Which solvable potential comes closest to a linear potential with an exponential centre?

In the continuum in three dimensions, H = −∇² + V(r) (ħ = 1, mass ½), with V(r) = r − 10e^(−3r). With n radial nodes, bound the levels (n = 2, ℓ = 1), (n = 0, ℓ = 4), (n = 0, ℓ = 6) and (n = 2, ℓ = 3) by pointwise comparison with solvable potentials. Errors, in brackets, are relative to the kinetic energy.

Bounds are rounded outwards (lower ones down, upper ones up). Errors and the gap come from the printed numbers.

Let U be V plus the centrifugal term. If U − W ≥ c everywhere, min–max puts each level above c plus W's level, and U − W ≤ c puts it below. Each c is proved in interval arithmetic, for rounded parameters. Only some of the forms tried are listed. On each side the last is the best, leaving aside any that barely improves on a simpler one. Errors are measured from the middle of the node count's interval.

For n = 2, ℓ = 1, U = r − 10e^(−3r) + 2/r², and a validated node count gives 6.1158 < E < 6.1159, with a kinetic energy near 2.15.
- The Coulomb form, W = s(s − 1)/r² − b/r, has the level −b²/(2n + 2s)². With s = 2 and b = 10: W = 2/r² − 10/r and U − W ≥ 6.323, tightest at r ≈ 3.2. Adding −(10/8)² ≈ −1.563 gives E ≥ 4.76 (63%).
- The Pöschl–Teller form, W = α²s(s − 1)/sinh²(αr) − α²b(b + 1) sech²(αr), has the level −α²(b − s − 2n)² if b > s + 2n. With α = 0.16, s = 1.59 and b = 17.6: W = 0.02401536/sinh²(0.16r) − 8.380416 sech²(0.16r) and U − W ≥ 9.7337, tightest at r ≈ 1.0 and 5.1. Adding −(0.16·12.01)² ≈ −3.6925 gives E ≥ 6.041 (3.5%).
- From below, the search found no gain from moving s away from 2 in the Coulomb form.
- The oscillator form, W = s(s − 1)/r² + b²r², has the level b(4n + 2s + 1). With s = 2 and b = 0.337: W = 2/r² + 0.113569r² and U − W ≤ 2.202, tightest at r ≈ 4.4. Adding 0.337·13 ≈ 4.381 gives E ≤ 6.59 (22%).
- The trigonometric Rosen–Morse form, W = s(s − 1)α²/sin²(αr) − bα cot(αr), has the level −b²/(2n + 2s)² + α²(n + s)² inside a wall at π/α. With α = 0.35, s = 2.68 and b = 6.51: W = 0.551544/sin²(0.35r) − 2.2785 cot(0.35r) and U − W ≤ 4.108, tightest at r ≈ 1.2 and 5.2. Adding 1.638² − (6.51/9.36)² ≈ 2.199 gives E ≤ 6.31 (9.0%).
- From above, the search found no gain from moving s away from 2 in the oscillator form.
The gap is 13%. This is how far the two best curves lie from U:
r | 0.7 | 1.5 | 4.7 | 5.7 | 6.7
probability inside r | 2% | 15% | 51% | 84% | 98%
Pöschl–Teller, below | 0.193 | 0.051 | 0.008 | 0.017 | 0.144
trigonometric Rosen–Morse, above | 0.812 | 0.092 | 0.041 | 0.040 | 0.670

For n = 0, ℓ = 4, U = r − 10e^(−3r) + 20/r², and a validated node count gives 5.79295 < E < 5.79296, with a kinetic energy near 1.93.
- Coulomb, with s = 5 and b = 13.5: W = 20/r² − 13.5/r and U − W ≥ 7.348, tightest at r ≈ 3.7. Adding −(13.5/10)² ≈ −1.823 gives E ≥ 5.52 (14%).
- Pöschl–Teller, with α = 0.13, s = 4.67 and b = 23.2: W = 0.28964741/sinh²(0.13r) − 9.488336 sech²(0.13r) and U − W ≥ 11.59016, tightest at r ≈ 3.0 and 4.9. Adding −(0.13·18.53)² ≈ −5.80280 gives E ≥ 5.7873 (0.29%).
- Oscillator, with s = 5 and b = 0.355: W = 20/r² + 0.126025r² and U − W ≤ 1.9837, tightest at r ≈ 4.0. Adding 0.355·11 ≈ 3.9050 gives E ≤ 5.889 (5.0%).
- Trigonometric Rosen–Morse, with α = 0.27, s = 6.2 and b = 13.2: W = 2.350296/sin²(0.27r) − 3.564 cot(0.27r) and U − W ≤ 4.1373, tightest at r ≈ 4.6. Adding 1.674² − (13.2/12.4)² ≈ 1.6691 gives E ≤ 5.807 (0.73%).

For n = 0, ℓ = 6, U = r − 10e^(−3r) + 42/r², and a validated node count gives 7.15576 < E < 7.15577, with a kinetic energy near 2.39.
- Coulomb, with s = 7 and b = 21.4: W = 42/r² − 21.4/r and U − W ≥ 9.252, tightest at r ≈ 4.6. Adding −(21.4/14)² ≈ −2.337 gives E ≥ 6.91 (10%).
- Pöschl–Teller, with α = 0.11, s = 6.62 and b = 29.9: W = 0.45017324/sinh²(0.11r) − 11.179311 sech²(0.11r) and U − W ≥ 13.70965, tightest at r ≈ 3.7. Adding −(0.11·23.28)² ≈ −6.55770 gives E ≥ 7.1519 (0.16%).
- Oscillator, with s = 7 and b = 0.32: W = 42/r² + 0.1024r² and U − W ≤ 2.4415, tightest at r ≈ 4.9. Adding 0.32·15 ≈ 4.8000 gives E ≤ 7.242 (3.6%).
- Trigonometric Rosen–Morse, with α = 0.21, s = 8.82 and b = 22.1: W = 3.04168284/sin²(0.21r) − 4.641 cot(0.21r) and U − W ≤ 5.30344, tightest at r ≈ 5.7. Adding 1.8522² − (22.1/17.64)² ≈ 1.86105 gives E ≤ 7.1645 (0.37%).

For n = 2, ℓ = 3, U = r − 10e^(−3r) + 12/r², and a validated node count gives 7.4936 < E < 7.4937, with a kinetic energy near 2.52.
- Coulomb, with s = 4 and b = 17.4: W = 12/r² − 17.4/r and U − W ≥ 8.342, tightest at r ≈ 4.2. Adding −(17.4/12)² ≈ −2.103 gives E ≥ 6.23 (50%).
- Pöschl–Teller, with α = 0.12, s = 3.68 and b = 27: W = 0.14201856/sinh²(0.12r) − 10.8864 sech²(0.12r) and U − W ≥ 12.836, tightest at r ≈ 2.2. Adding −(0.12·19.32)² ≈ −5.3750 gives E ≥ 7.461 (1.3%).
- Oscillator, with s = 4 and b = 0.308: W = 12/r² + 0.094864r² and U − W ≤ 2.636, tightest at r ≈ 5.3. Adding 0.308·17 ≈ 5.236 gives E ≤ 7.88 (15%).
- Trigonometric Rosen–Morse, with α = 0.24, s = 5.59 and b = 15.8: W = 1.47790656/sin²(0.24r) − 3.792 cot(0.24r) and U − W ≤ 5.3473, tightest at r ≈ 2.2 and 6.6. Adding 1.8216² − (15.8/15.18)² ≈ 2.2349 gives E ≤ 7.583 (3.5%).

By these comparisons, the step from (n = 0, ℓ = 4) up to (n = 2, ℓ = 1) is between 0.23 and 0.53, which proves their order.